Magnetization steps of spins 1 on a gyroelongated triangular bipyramid

All 8 sites have spin s = 1. H = Σ J Sᵢ·Sⱼ over 18 bonds:
J = 3 on 1–2, 2–3, 4–5, 4–6
J = 2 on 1–3, 1–4, 1–5, 1–7, 2–5, 2–6, 2–7, 3–4, 3–6, 3–7, 4–8, 5–6, 5–8, 6–8
Bound the lowest energy E(S) of each total spin. With M the total Sᶻ, which M are provably the ground state's in H − hM?

Bounds on E(S) are rounded outwards (lower ones down, upper ones up). Gaps, steps and percentages come from the printed numbers.

The polarized state has E(8) = 4×3 + 14×2 = 40. A magnon Σ uᵢS⁻ᵢ lowers this by ε if εuᵢ = Σⱼ J sⱼ(uᵢ − uⱼ). Here Σⱼ J sⱼ is 11 on {1,3,5,6}, 12 on {2,4} and 6 on {7,8}, which leads to ε(ε − 4)(ε − 8)(ε − 11)(ε − 12)(ε − 13)(ε − 15)(ε − 17) = 0. The largest ε is 17. With each spin split into 2s spins 1/2, magnons are bosons whose hard cores and SᶻSᶻ repulsion (J > 0) only raise the energy, so E(8 − k) ≥ 40 − 17k, and ε is the saturation field. A mode with this ε has u = 1 on {1,3,5,6} and −2 on {2,4}, and 0 elsewhere.

For S = 4, split H − 6M into solvable pieces, whose minima add up to a lower bound. S(A) sums the spins on the sites A, and a ⊗ b → c gives the sizes of two spins and of their sum. M′ is a piece's own M:
  S₂·S(5,6) is least at 1 ⊗ 2 → 1: −3; likewise S₄·S(1,3)
  0.5 S(1,2,5)² − M′ is least at spin 0: 0.5×0 − 1×0 = 0; likewise S(1,4,5)², S(2,3,6)² and S(3,4,6)²
  S(1,2,3,7)² − 4M′ is least at spin 1: 2 − 4×1 = −2; likewise S(4,5,6,8)²
Bonds in several pieces get their full J: 2 + 1 = 3 on 1–2; 2×1 = 2 on 1–4, 1–5 (and bonds equivalent by symmetry). The pieces' fields total 4 + 2×1 = 6 on 1…6; 4 on 7, 8. The field missing on single spins costs at most 2×2×1 = 4. Subtract the squares' s(s+1) terms, 28. The sum is −2×3 − 2×2 − 4 − 28 = −42, so at M = S, E(S) ≥ −42 + 6S.

A moment bound minimizes ⟨H⟩ requiring only ⟨O†O⟩ ≥ 0 for spin polynomials O of a given degree (at degree 3, scalars and vectors on connected sites), and that S² acts as S(S+1) in the moments used. From degree 2 it also uses two facts about a sector's lowest state: ⟨[H, Sᵢ·Sⱼ×Sₖ]⟩ = 0, and ⟨[O, [H, O]]⟩ ≥ 0 for O = Σ c Sᵢ·Sⱼ. At S = 4 the sizes are 11 (<0.1 s), 135 (0.1 s) and 880 (1 s) moments. Certified bounds on E(S), with the pieces retuned for each S:
S | multiplets | magnons ≥ | pieces ≥ | degree 1 ≥ | degree 2 ≥ | degree 3 ≥ | trial ≤
7 | 7 | 23.000 | 23.000 | 6.250 | 22.886 | 22.999 | 23.000
6 | 28 | 6.000 | 6.000 | −6.996 | 8.271 | 8.424 | 8.425
5 | 76 | −11.000 | −6.000 | −17.238 | −3.850 | −3.697 | −3.695
4 | 154 | −28.000 | −18.000 | −22.974 | −13.460 | −13.403 | −13.401
3 | 238 | −45.000 | −24.000 | −27.171 | −18.779 | −18.455 | −18.437
2 | 280 | −62.000 | −30.000 | −30.291 | −22.487 | −22.007 | −21.764
1 | 232 | −79.000 | −32.000 | −32.334 | −24.825 | −24.295 | −24.132
0 | 91 | −96.000 | −34.000 | −33.259 | −25.773 | −25.435 | −25.428

Relative to the spectrum's width, about 40 + 25.428 = 65.428, the worst gaps to the trial energies are 108% for magnons (at S = 0), 13% for pieces (at S = 0), 26% for degree 1 (at S = 7), 1.1% for degree 2 (at S = 2) and 0.37% for degree 3 (at S = 2).

M = S is lowest wherever its trial energy − hS is below the lower bound − hS′ of every other spin S′. That proves these steps below saturation:
  M = 0 between h = 0 and −24.295 + 25.428 = 1.133
  M = 1 between h = −24.132 + 25.435 = 1.303 and −22.007 + 24.132 = 2.125
  M = 2 between h = −21.764 + 24.295 = 2.531 and −18.455 + 21.764 = 3.309
  M = 3 between h = −18.437 + 22.007 = 3.57 and −13.403 + 18.437 = 5.034
  M = 4 between h = −13.401 + 18.455 = 5.054 and −3.697 + 13.401 = 9.704
  M = 5 between h = −3.695 + 13.403 = 9.708 and 8.424 + 3.695 = 12.119
  M = 6 between h = 8.425 + 3.697 = 12.122 and 23 − 8.425 = 14.575
  M = 7 between h = 23 − 8.424 = 14.576 and 40 − 23 = 17
The widest of these, at 1/2 of the full M, spans 27% of the saturation field.